Raising a lower bound with cutting planes, one fixed square at a time: 4 electrons in 4 orbitals of dimethyl disulfide with its C4–H8, C4–H9 and C4–H10 bonds stretched to 2.75 Å

Dimethyl disulfide (C₂H₆S₂, SMILES CSSC, with its heavy atoms numbered from the left), with its C4–H8, C4–H9 and C4–H10 bonds stretched from 1.08 to 2.75 Å. We keep 4 electrons in 4 localized RHF/6-31G orbitals, and freeze the other 46. Filled in the mean field: 1 = s(C4), 2 = σ(H8–C4–H9). Empty: 3 = σ*(C4–H8), 4 = s(H8) + s(H9) + s(H10).

Let a_p and b_p remove an up and a down electron from orbital p, and E_pq = a_p†a_q + b_p†b_q. Then H = Σ h_pq E_pq + ½ Σ (pq|rs) (E_pq E_rs − δ_qr E_ps) is defined by these rounded integrals, with h_pq = h_qp and (pq|rs) = (qp|rs) = (rs|pq). Any others are set to zero. That can drop small repulsion integrals, apart from their mean field, which we add to h. With that and the rounding, this H is only a model of the active space. Energies are in millihartree.
h11 = −1813, h22 = −1150, h33 = −1331, h44 = −920, h12 = −26, h13 = −19, h14 = 131, h23 = −227, h24 = −58, h34 = 32
(11|11) = 587, (11|22) = 286, (11|33) = 455, (11|44) = 225, (22|22) = 305, (22|33) = 310, (22|44) = 246, (33|33) = 438, (33|44) = 231, (44|44) = 301
(12|12) = 34, (13|13) = 75, (14|14) = 24, (23|23) = 109, (24|24) = 96, (34|34) = 51
(11|12) = 3, (11|14) = −87, (11|23) = 143, (11|24) = 2, (11|34) = 11, (22|12) = 18, (22|13) = 5, (22|14) = −10, (22|23) = −16, (22|24) = 55, (22|34) = −43, (33|12) = 13, (33|13) = 3, (33|14) = −52, (33|23) = 88, (33|24) = 41, (33|34) = −21, (44|12) = −7, (44|14) = 12, (44|23) = −25, (44|24) = −23, (44|34) = 12
(12|13) = 44, (12|23) = −8, (12|24) = 23, (12|34) = −25, (13|14) = 3, (13|23) = 2, (13|24) = −5, (13|34) = −14, (14|23) = −36, (14|24) = −6, (23|24) = −40, (23|34) = 38, (24|34) = −64

E₀ is the lowest energy of this finite-basis H for 4 electrons with total spin 0. ⟨H⟩ is linear in the moments γ_pq = ⟨E_pq⟩ and Γ(pq|rs) = ⟨E_pq E_rs⟩ − δ_qr γ_ps, the spin-free one- and two-electron reduced density matrices (RDMs). As H is real, we can take the state to be real, with γ_pq = γ_qp and Γ(pq|rs) = Γ(rs|pq) = Γ(qp|sr). Minimizing ⟨H⟩ over all values of the moments that meet a chosen set of necessary conditions is a semidefinite program, and gives a lower bound (the variational 2-RDM method, or bootstrap).

Our operators are the excitations E_pq, the triplet excitations M_pq = √6 b_p†a_q, the singlet pairs S_pq = b_q a_p + b_p a_q, the triplet pairs T_pq = √6 a_q a_p, the hole pairs S† and T†, and c_p = √2 a_p and c†. The square roots only clear fractions. Averaging a state over all directions of its spin leaves γ and Γ unchanged, so we always do so, for trial states too. Then γ and Γ determine the averages of our operators' products. Normal ordering gives
⟨S_pq†S_rs⟩ = Γ(pr|qs) + Γ(ps|qr)
For holes, add 2δ_pq w_rs + 2δ_rs w_pq − δ_ps w_rq − δ_rq w_ps to each Γ(pq|rs), where w = δ − γ.

The N-representability conditions that we impose are:
- Sum rules, two for the number of electrons and one for the total spin: Σ γ_pp = 4, Σ_r Γ(pq|rr) = 3γ_pq and Σ_r Γ(pr|rq) = 0.
- Box bounds: 0 ≤ γ_pp ≤ 2, 0 ≤ Γ(pp|qq) ≤ 4, and any other γ is within ±1 and Γ within ±2.
- ⟨A†A⟩ ≥ 0 for each single operator A above.
- The square O†O has ⟨O†O⟩ ≥ 0 for every real combination O of the operators in a chosen basis, so that their moment matrix ⟨A†B⟩ is positive semidefinite. It has a block for each type of operator, and the constant 1 counts as type E. Complete blocks give the P (S, T), Q (S†, T†) and G (E, M) conditions.

This H is small enough to diagonalize, so we do that first. To make a trial state, we take the main kets of the exact lowest state, and optimize and round their amplitudes. This trial state, which we don't normalize, gives an upper bound. In its kets, pq creates the singlet pair a_p†b_q† + a_q†b_p†, and pp creates a_p†b_p†.
ψ = 100|11 22⟩ − 45|11 44⟩ + 23|11 34⟩ − 17|11 33⟩ − 11|22 33⟩ + 8|14 23⟩ − 7|11 24⟩ − 6|11 23⟩ + 6|33 44⟩ + 3|12 33⟩ − 3|12 44⟩ + 3|13 24⟩ − 2|14 33⟩ − 2|22 34⟩ + 2|23 44⟩ + 2|24 33⟩
Its energy is U ≈ −4056.679, and its correlation energy, counted from its first ket, is 99. The orbitals hold 1.96, 1.48, 0.16 and 0.40 electrons. By the gap we mean U minus the lower bound, and by a gain or loss a rise or fall of the lower bound. We also solve with complete blocks beforehand, and use that bound and E₀ to judge our progress and decide when to stop.

We start with these operators in the basis:
Complete blocks: E, M, S, T
The bound is then −4064.94.

Instead of enlarging the basis, we now add cutting planes: single conditions ⟨O†O⟩ ≥ 0, in which O has up to 3 terms with fixed coefficients. The most violated cut on a few operators is the lowest eigenvector of their moment matrix at the minimizer. We also try 1 − θ times that matrix plus θ times the trial state's, which favours an O that nearly annihilates ψ. The eigenvectors are scaled and rounded to integers.

If the square averages to −v at the minimizer and to s in ψ, then moving the minimizer a fraction v/(v + s) of the way to ψ satisfies the cut. So its gain has the ceiling gap × v/(v + s). At each step we search all the operators, in the basis or not, for small sets that give a violated cut, and shortlist up to ten by cheap estimates that use ψ. We make their cuts for θ = 0, 0.5, 0.8 and 0.95, and discard any that the minimizer satisfies. We try the rest by solving again, and keep the best. Those that we show or work through are picked afterwards: the winner, and a random sample that favours cuts from the same set. Choices are made before rounding, and ties or very near ties are broken arbitrarily. Gains, losses and computed bounds follow from the rounded gaps, so a very small gain or loss shows as zero. Moments, matrix entries, weights and other diagnostics are each rounded from unrounded values, so they can disagree in the last digits, or show as zero when small. Numbers are computed in floating point unless they are called proved. Proved bounds are rounded outwards, and the windows between them come from the printed numbers, as do percentages. By the minimizer we mean the optimal moments, taken near their analytic centre if they aren't unique.

The dual solution is a certificate: it writes ⟨H⟩ as the bound plus nonnegative terms, such as weighted squares. A term's slack is its value in ψ, so the slacks add up to the gap and show where the bound, or ψ, falls short. In a tight certificate, an operator's square can therefore have a large weight only if the operator nearly annihilates ψ. A certificate's split into squares isn't unique, so squares that we quote in different places can come from different splits.

Step 1. The gap is 8.26. We try 15 cuts, and show 5.
Slack in each block or other part of the certificate, leaving out any that rounds to zero: single operators 0.1, E 4.6, M 1.8, S 1.4, T 0.4.
Terms with most slack, taking at most one from each block: the square of E44 + 0.86 E22 − 0.72 E13 − 1.79 + … with weight 74 has 2.5; the square of M13 + 0.31 M14 − 0.18 M44 + 0.16 M12 + … with weight 31 has 1.1.
The minimizer has Γ(11|11) = 1.89 (1.94 in ψ) and Γ(13|13) = −0.25 (−0.20 in ψ; coefficient 75 in ⟨H⟩, counting every term with this moment). For A = S11† and B = S33†,
⟨A†A⟩ = 4 − 4γ11 + 2Γ(11|11) = 0.0602
⟨A†B⟩ = 2Γ(13|13) = −0.504, ⟨B†B⟩ = 4 − 4γ33 + 2Γ(33|33) = 3.395
In ψ, these entries are 0.05185; −0.4005, 3.48.
θ | O | ⟨O†O⟩ | in ψ | ceiling | gain
0 | 7A + B | −0.71 | 0.41 | 5.2 | 0.08
0.8 | 8A + B | −0.82 | 0.39 | 5.6 | 0.07
0.5 | 13 S11† + 2 S33† + S22† | −5.1 | 1.6 | 6.3 | 0.26
0.95 | 7 S13† + S12† | −0.14 | 0.15 | 4.0 | 0.12
0.5 | 30 S13† + S34† | −3.0 | 4.4 | 3.3 | 0.13
We keep the square of 13 S11† + 2 S33† + S22†. To see why S11† and S33† go together, note that S11†|22 33⟩ = S33†|11 22⟩. These kets have amplitudes −11 and 100 in ψ, so they cancel in S11† + 0.11 S33†. Its square averages to 0.0058 in ψ, against 0.052 for S11† alone.

Step 2. The gap is 8.00. We try 14 cuts, and show 8.
The minimizer has γ33 = 0.22 (0.16 in ψ) and γ23 = −0.03 (−0.10 in ψ; coefficient −454 in ⟨H⟩). For A = S13† and B = S12†,
⟨A†A⟩ = 2 − γ11 − γ33 + Γ(11|33) + Γ(13|31) = 0
⟨A†B⟩ = −γ23 + Γ(11|23) + Γ(12|31) = −0.0183, ⟨B†B⟩ = 2 − γ11 − γ22 + Γ(11|22) + Γ(12|21) = 0.063
In ψ, these entries are 0.0030; −0.0017, 0.0294.
θ | O | ⟨O†O⟩ | in ψ | ceiling | gain
0 | 3A + B | −0.047 | 0.046 | 4.0 | 0.17
0.5 | 4A + B | −0.083 | 0.064 | 4.5 | 0.25
0.8 | 5A + B | −0.12 | 0.087 | 4.6 | 0.25
0.95 | 6A + B | −0.16 | 0.12 | 4.6 | 0.24
0 | 22 S13† + S22† | −0.60 | 2.4 | 1.60 | 0.05
0.95 | 13 S13† + S23† | −0.10 | 0.15 | 3.2 | 0.01
0.5 | 9 S13† + S24† | −0.073 | 0.092 | 3.5 | 0.01
0.5 | 28 S13† + S34† | −3.0 | 4.1 | 3.4 | 0.22
We keep the square of 5 S13† + S12†. Since S12† puts an electron into the nearly full s(C4), it nearly annihilates ψ, and its square averages to only 0.029 there.

Step 3. The gap is 7.75. We try 10 cuts, and show 6.
The minimizer has Γ(11|11) = 1.90 (1.94 in ψ) and Γ(12|13) = −0.08 (−0.03 in ψ; coefficient 88 in ⟨H⟩). For A = S11†, B = S23† and C = S33†,
⟨A†A⟩ = 4 − 4γ11 + 2Γ(11|11) = 0.073
⟨A†B⟩ = 2Γ(12|13) = −0.162, ⟨B†B⟩ = 2 − γ22 − γ33 + Γ(22|33) + Γ(23|32) = 0.36
⟨A†C⟩ = 2Γ(13|13) = −0.468, ⟨B†C⟩ = −2γ23 + 2Γ(23|33) = 0.07, ⟨C†C⟩ = 4 − 4γ33 + 2Γ(33|33) = 3.39
In ψ, these entries are 0.0519; −0.062, 0.41; −0.4005, 0.218, 3.48.
θ | O | ⟨O†O⟩ | in ψ | ceiling | gain
0 | 7A + 3B + C | −2.7 | 2.8 | 3.8 | 0.53
0.5 | 8A + 2B + C | −2.9 | 0.92 | 5.9 | 0.87
0.8 | 17A + 3B + 2C | −10 | 1.7 | 6.6 | 0.73
0.95 | 9A + B + C | −1.5 | 0.20 | 6.8 | 0.35
0 | 3 S11† + 2 S23† − 2 S24† | −1.1 | 0.50 | 5.3 | 0.36
0 | 20 S13† + S34† | −0.25 | 2.9 | 0.62 | 0.01
We keep the square of 8 S11† + 2 S23† + S33†. Since S11† puts an electron into the nearly full s(C4), it nearly annihilates ψ, and its square averages to only 0.052 there.

Step 4. The gap is 6.88. We try 4 cuts, and show 3.
The minimizer has Γ(11|11) = 1.914 (1.940 in ψ) and Γ(13|13) = −0.25 (−0.20 in ψ; coefficient 75 in ⟨H⟩). For A = S11†, B = S22† and C = S33†,
⟨A†A⟩ = 4 − 4γ11 + 2Γ(11|11) = 0.0930
⟨A†B⟩ = 2Γ(12|12) = −0.068, ⟨B†B⟩ = 4 − 4γ22 + 2Γ(22|22) = 0.94
⟨A†C⟩ = 2Γ(13|13) = −0.4994, ⟨B†C⟩ = 2Γ(23|23) = −0.657, ⟨C†C⟩ = 4 − 4γ33 + 2Γ(33|33) = 3.424
In ψ, these entries are 0.0519; 0.027, 0.98; −0.400, −0.49, 3.48.
θ | O | ⟨O†O⟩ | in ψ | ceiling | gain
0 | 11A + 2B + 2C | −1.5 | 3.8 | 1.95 | 0.08
0.5 | 19A + 3C + 2B | −1.8 | 4.5 | 1.97 | 0.04
0 | 7 S13† + 2 S12† | −0.016 | 0.22 | 0.47 | 0.01
We keep the square of 11 S11† + 2 S22† + 2 S33†.

With 4 cuts, the bound is −4063.48 and the gap is 6.80. We stop here, because our limited search finds no candidate that gains much, though a wider one might. These are the cuts' weights in the final certificate, and what each is now worth:
step | gain when added | weight now | loss if removed now
1 | 0.26 | 0 | 0.00
2 | 0.25 | 3.8 | 0.51
3 | 0.87 | 0.60 | 0.95
4 | 0.08 | 0.069 | 0.08
Putting the cuts' terms into the basis instead (6 more operators), so that the solver can choose the coefficients, leaves a gap of 5.62.

Completing every block, which gives all of P, Q and G, would leave a gap of 3.45. Adding the T1 and T2 conditions as well, ⟨O†O + OO†⟩ ≥ 0 for every cubic O, would leave 0.437.

The sum-of-squares certificate for the conditions that we chose, rounded to rational numbers and verified in exact arithmetic, proves E₀ ≥ −4063.49.

With the trial state, we have proved −4063.49 ≤ E₀ ≤ −4056.67, a window of 6.82, or 6.9% of ψ's correlation energy. Our earlier diagonalization gave E₀ ≈ −4057.12, so the lower bound is off by 6.37 and the upper by 0.45.